TM gap above band 1 of a hexagonal photonic crystal of round rods, with plane group p3

Light in the plane of an infinite crystal obeys −∇²E = (2πν)² εE, for the field perpendicular to the plane, where ν is 1 over the vacuum wavelength. The cell is spanned by two unit vectors 120° apart. With centres in fractional coordinates, ε = 16 in discs of radius 0.04 centred at (0, 0.3), (0.3, 0) and (0.7, 0.7); ε = 16 in a disc of radius 0.06 centred at (1/3, 2/3); and ε = 1 elsewhere. Bound max ν₁(k) and min ν₂(k) over the Brillouin zone.

Bounds, including that on |k|, are rounded outwards (lower ones down, upper ones up). So are the percentages that bound gap/midgap, which come from the printed bounds on ν.

Wave vectors are listed in the reciprocal basis, so exp(2πi G·r) is periodic for integers G = (h, j), and |G|² = (4/3)[h² + hj + j²]. The discs fill f = 3×π×0.04²/(√3/2) ≈ 0.01741 and π×0.06²/(√3/2) ≈ 0.01306 of the cell. So ε has mean 1.457 and Fourier coefficients 15 × Σ f F S, where F = 2J₁(x)/x at x = 2π|G| × radius, and S is the mean of exp(−2πi G·r) over the centres. These are the first few, with each entry calculated from unrounded values:

G | G² | x | F | S | coefficient
(1, 0) | 4/3 | 0.29, 0.44 | 0.990, 0.976 | 0.127, −0.5 − 0.866i | −0.063 − 0.166i
(1, 1) | 4 | 0.50, 0.75 | 0.969, 0.931 | −0.476 − 0.830i, 1 | 0.062 − 0.210i
(2, 0) | 16/3 | 0.58, 0.87 | 0.958, 0.908 | −0.206, −0.5 + 0.866i | −0.141 + 0.154i
(1, 2) | 28/3 | 0.77, 1.15 | 0.928, 0.843 | −0.103 − 0.317i, −0.5 + 0.866i | −0.108 + 0.066i
(2, 1) | 28/3 | 0.77, 1.15 | 0.928, 0.843 | −0.103 − 0.317i, −0.5 − 0.866i | −0.108 − 0.220i
(3, 0) | 12 | 0.87, 1.31 | 0.908, 0.801 | 0.873, 1 | 0.364
(2, 2) | 16 | 1.01, 1.51 | 0.879, 0.741 | −0.436 + 0.709i, 1 | 0.045 + 0.163i

Write [g] for a function's matrix in the kept plane waves. Ritz's method, with [ε], gives upper bounds. By Cauchy–Schwarz, multiplication by a positive g is at least the operator that is [1/g]⁻¹ on those waves and 0 on the rest. Apply that to g = c − ε, with a constant c > 16. The omitted waves then decouple and see ε = c. So replacing [ε] by c − [1/g]⁻¹ gives lower bounds, so long as each omitted wave has |k + G|² ≥ cν².

For example, at k = (1/2, 0) keep the two waves with |k + G|² = 1/3, the next having 1. The better standing wave puts 0.0305 + 0.0118 of its square in the discs, so its Ritz value is ν² ≈ (1/3)/(0.0423×16 + 0.9577×1), and ν₁ ≤ 0.452. For ν = 0.238, c ≈ 17.65, and the replacement's larger eigenvalue is c − 1/(0.0423×0.60606 + 0.9577×0.060060) ≈ 5.624, at most |k|²/ν² ≈ 5.885. So ν₁ ≥ 0.238 there.

Symmetry and time reversal leave 1/6 of the zone, a triangle with corners Γ = (0, 0), K′ = (2/3, −1/3) and K = (1/3, 1/3). There |k| ≤ 0.667, so c = (least omitted |G| − 0.667)²/0.73², rounded down, serves up to ν = 0.73. Where a coarse search puts the edges:

waves | next G² | c | ν₁ at K′ | ν₂ at M = (1/2, 0) | time
13 | 16/3 | 5.06 | ≤ 0.486, no lower bound | ≤ 0.506, no lower bound | 2 ms
43 | 52/3 | 22.9 | [0.396, 0.472] | [0.433, 0.502] | 7 ms
121 | 48 | 73.5 | [0.4575, 0.4660] | [0.4898, 0.4983] | 40 ms
349 | 388/3 | 215 | [0.4634, 0.4650] | [0.4959, 0.4971] | 0.6 s

With 349 waves, the symmetry points and corners have:

k | vacuum ν² | ν₁ | ν₂
Γ | 0, 4/3 (×6) | [0.000, 0.001] | [0.681, 0.684]
M = (1/2, 0) | 1/3 (×2) | [0.427, 0.429] | [0.495, 0.498]
K′ | 4/9 (×3) | [0.463, 0.465] | [0.555, 0.557]

The quadratic form is convex in k. So on a triangle, the top Ritz value in the centre's lowest state is greatest at a corner, and bounds ν₁ from above. Five triangles give ν₁ ≤ 0.5172:

corners | its ν there
Γ, (1/3, −1/6), (1/6, 1/6) | 0.0153, 0.2742, 0.2742
(1/6, 1/6), (1/3, −1/6), (1/3, 1/12) | 0.2724, 0.2725, 0.3575
(1/6, 1/6), (1/3, 1/12), (1/4, 1/4) | 0.2747, 0.3552, 0.4000
(1/4, 1/4), (1/3, 1/12), K | 0.3986, 0.3630, 0.5050
(1/3, −1/6), K′, K | 0.2891, 0.5161, 0.5172

For ν₂, take the lower-bound form, replace it by its tangent in k at the centre, and add a large penalty, of rank one, on its own lowest state there. The least eigenvalue is then at most ν₂², and concave in k, so it's least at a corner. Five triangles give ν₂ ≥ 0.4537, as the worst cell keeps the better bound that the same test gave on a larger cell, from which it was cut:

corners | its ν there | bound kept from a larger cell
Γ, (1/3, −1/6), (1/6, 1/6) | 0.6730, 0.6087, 0.6087 | –
(1/6, 1/6), (1/3, −1/6), K | 0.6167, 0.5901, 0.4670 | –
(1/3, −1/6), (1/2, −1/4), (1/2, 0) | 0.6116, 0.5620, 0.4468 | 0.4537 on (1/3, −1/6), K′, (1/2, 0)
(1/3, −1/6), (1/2, 0), K | 0.5834, 0.4696, 0.4747 | –
(1/2, −1/4), K′, (1/2, 0) | 0.5556, 0.5280, 0.4599 | –

Now bisect the worst cell repeatedly, each half keeping its parent's bound if that is better.

triangles | max ν₁ ≤ | min ν₂ ≥ | gap/midgap ≥ | time
1 + 1 | 0.5326 | 0.4269 | not proved | 0.2 s
5 + 5 | 0.5172 | 0.4537 | not proved | 1.3 s
20 + 20 | 0.4696 | 0.4878 | 3.8% | 5.6 s
80 + 80 | 0.4650 | 0.4959 | 6.4% | 27 s

So 0.4650 < ν < 0.4959 has no TM mode. Conversely ν₁ ≥ 0.4634 at K and ν₂ ≤ 0.4971 at M = (1/2, 0), which encloses both edges and limits the ratio to 7.1%. Before rounding, the cutoff's uncertainty in those two levels makes up nearly all of the enclosures' combined width. Those two Ritz states hold 62% and 32% of their electric energy where ε = 16.

TE modes fill this gap: band 1 runs from 0 at Γ to above 0.632 at K′.

With 151 waves and other sizes:

radius | max ν₁ | min ν₂
0.025, 0.045 | [0.525, 0.539] | [0.537, 0.546]
0.035, 0.055 | [0.478, 0.489] | [0.505, 0.516]
0.045, 0.065 | [0.435, 0.444] | [0.470, 0.480]
0.055, 0.075 | [0.398, 0.406] | [0.436, 0.444]